Moment hierarchy for a compass–Γ-type model on a partly bond-decorated lonsdaleite lattice, K = (1, 1), Γ = 0.5

Spins 1/2 with Pauli matrices σ = (X, Y, Z) sit on the infinite lonsdaleite lattice with an extra site on each bond of one kind. Its 3D cell has six sites (A1 to A4, B1, B2), and A2(−1,0,0) is A2 shifted by (−1,0,0) cells. Each cell's ten bonds form two symmetry classes:
class 1, K₁ = 1: x-bonds A1–A2, A1–A2(−1,0,0), A1–A2(0,1,0), A3–A4, A3–A4(−1,0,0), A3–A4(0,1,0) (original bonds, making sheets)
class 2, K₂ = 1: y-bonds A1–B1, A4–B2; z-bonds A2–B2(0,0,−1), A3–B1 (making three-site paths)
H = Σ K σᵞᵢσᵞⱼ + Γ Σ (σᵅᵢσᵝⱼ + σᵝᵢσᵅⱼ) counts each bond once, with Γ = 0.5. Here γ is the bond's own axis, and α and β are the other two. Bound the ground-state energy per site, e.

Bounds and proved ranges are rounded outwards (lower ends down, upper ends up). Gaps and percentages come from the printed numbers.

Let k₁, k₂ be the means of ⟨σᵞσᵞ⟩ over each class and g₁, g₂ those of ⟨σᵅσᵝ + σᵝσᵅ⟩ over each class. Then e = k₁ + (2/3)k₂ + 0.5 g₁ + (1/3)g₂. A symmetry that permutes the bonds' axes permutes X, Y and Z with them, by a rotation that includes time reversal if the permutation is odd. One bond is diagonal in Bell states, with levels −1, −1, 0, 2. Term by term, e ≥ −(5/3) × 1 > −1.6667.

Any state bounds e from above. These repeat a unit along the given cell vectors, perhaps with commuting or disjoint gates on top, so that interval arithmetic can evaluate them on the infinite lattice.
optimized unit | repeated by | e ≤
six unentangled spins | (1,0,0) (0,1,0) (0,0,1) | −1.3249
six spins with 10 commuting gates exp(−iθSᶻSᶻ), one a bond, in local axes | (1,0,0) (0,1,0) (0,0,1) | −1.3336
one 16-site and one 8-site cluster | (2,0,0) (1,2,0) (0,0,1) | −1.3321
one 16-site and one 8-site cluster joined by six 4-site gates | (2,0,0) (1,2,0) (0,0,1) | −1.3345

The matrix ⟨P†Q⟩ over any list of operators is positive semidefinite in every state. A ground state averaged over symmetries keeps its energy, so entries can be equated under translations and 24 point operations, and many vanish or coincide by spin symmetries and time reversal. Optimizing over the remaining entries, or moments, is a semidefinite program, whose dual certificate is verified in interval arithmetic. Lists are centred on A1 and B1, with 1 included, and reach is the sum of an operator's sites' distances from the centre, in bonds. For example, with A1, A2, B1, A2(−1,0,0) as sites 0 to 3, the matrix's real part includes
P \ Q | X₀ | X₁ | X₃ | iZ₀Z₁ | iZ₀Z₃
X₀ | 1 | k₁ | k₁ | ⟨Y₀Z₁⟩ | ⟨Y₀Z₁⟩
X₁ | k₁ | 1 | ⟨X₁X₃⟩ | ⟨Z₀Y₁⟩ | 0
X₃ | k₁ | ⟨X₁X₃⟩ | 1 | 0 | ⟨Z₀Y₁⟩
iZ₀Z₁ | ⟨Y₀Z₁⟩ | ⟨Z₀Y₁⟩ | 0 | 1 | ⟨Z₁Z₃⟩
iZ₀Z₃ | ⟨Y₀Z₁⟩ | 0 | ⟨Z₀Y₁⟩ | ⟨Z₁Z₃⟩ | 1

rung | operators added (how many at each centre) | moments | e ≥ | relative gap to −1.3345 | uncertified k₁, k₂, g₁, g₂ | seconds
1 | X, Y, Z to reach 1 (15+9); H's own bond strings to reach 1 (12+6) | 14 | −1.3922 | 4.3% | −0.78, −0.54, −0.20, −0.44 | <0.1
2 | X, Y, Z to reach 3 (108+81); H's own bond strings to reach 3 (42+24) | 247 | −1.3922 | 4.3% | −0.78, −0.54, −0.20, −0.44 | 0.1
3 | other Pauli strings on bonds to reach 3 (84+48) | 396 | −1.3509 | 1.2% | −0.81, −0.42, −0.18, −0.52 | 0.3
4 | products of spins two steps apart to reach 2 (144+63) | 966 | −1.3435 | 0.67% | −0.82, −0.39, −0.17, −0.54 | 0.9
5 | three-spin products to reach 2 (162+27) | 1185 | −1.3410 | 0.49% | −0.82, −0.38, −0.17, −0.54 | 2
6 | X, Y, Z to reach 4 (219+171); other Pauli strings on bonds to reach 5 (228+156); three-spin products to reach 3 (432+189) | 4193 | −1.3377 | 0.24% | −0.83, −0.36, −0.16, −0.56 | 25
Three-spin products live on connected triples.

Starting from rung 5's −1.3410, each group of operators is either dropped or extended by one shell, and the extensions' gains were used to choose rung 6:
operators | e ≥ if dropped | next reach (how many) | moments | e ≥ if extended
X, Y, Z | −1.3445 | 4 (219+171) | 2251 | −1.3399
H's own bond strings | −1.3412 | 5 (114+78) | 1938 | −1.3406
other Pauli strings on bonds | −1.3427 | 5 (228+156) | 2164 | −1.3390
products of spins two steps apart | −1.3434 | not run | – | –
three-spin products | −1.3435 | 3 (432+189) | 1787 | −1.3394
Dropping X, Y, Z costs most, 0.0035 or 54% of that rung's gap. Of the extensions that were run, that of other Pauli strings on bonds gains most, 0.002 or 31% of that rung's gap. Adding other Pauli strings on bonds gained 0.0413 at first, but only 0.0017 of that is lost by dropping them now.

Rung 6 raises the −1.6667 found by hand to −1.3377, with a separate certificate that isn't printed. So −1.3377 ≤ e ≤ −1.3345, which is 0.0096 to 0.0128 below the unentangled state's −1.3249. Minimizing and maximizing a mean under rung 5 and e ≤ −1.3345 bounds it too.
symmetry-averaged mean | rung 6, uncertified | best trial state | proved range
k₁ | −0.832 | −0.846 | −0.898 to −0.729
k₂ | −0.358 | −0.332 | −0.478 to −0.278
g₁ | −0.159 | −0.146 | not run
g₂ | −0.562 | −0.583 | −0.623 to −0.460

At other values of Γ, rung 5 and a state with commuting gates, its repeating unit and angles chosen afresh for each row, give these bounds, beside the rung's uncertified means:
Γ | e ≥ | e ≤ | relative gap | k₁ | k₂ | g₁ | g₂
−0.1 | −1.1569 | −1.1427 | 1.2% | −0.87 | −0.36 | 0.07 | 0.47
0.1 | −1.1569 | −1.1467 | 0.89% | −0.87 | −0.36 | −0.07 | −0.47
0.3 | −1.2420 | −1.2335 | 0.69% | −0.86 | −0.36 | −0.11 | −0.52
0.7 | −1.4559 | −1.4494 | 0.45% | −0.74 | −0.43 | −0.26 | −0.54
0.9 | −1.5906 | −1.5871 | 0.22% | −0.61 | −0.49 | −0.39 | −0.51
1.3 | −2.1807 | −2.1781 | 0.12% | 0.05 | 0.06 | −1.04 | −1.05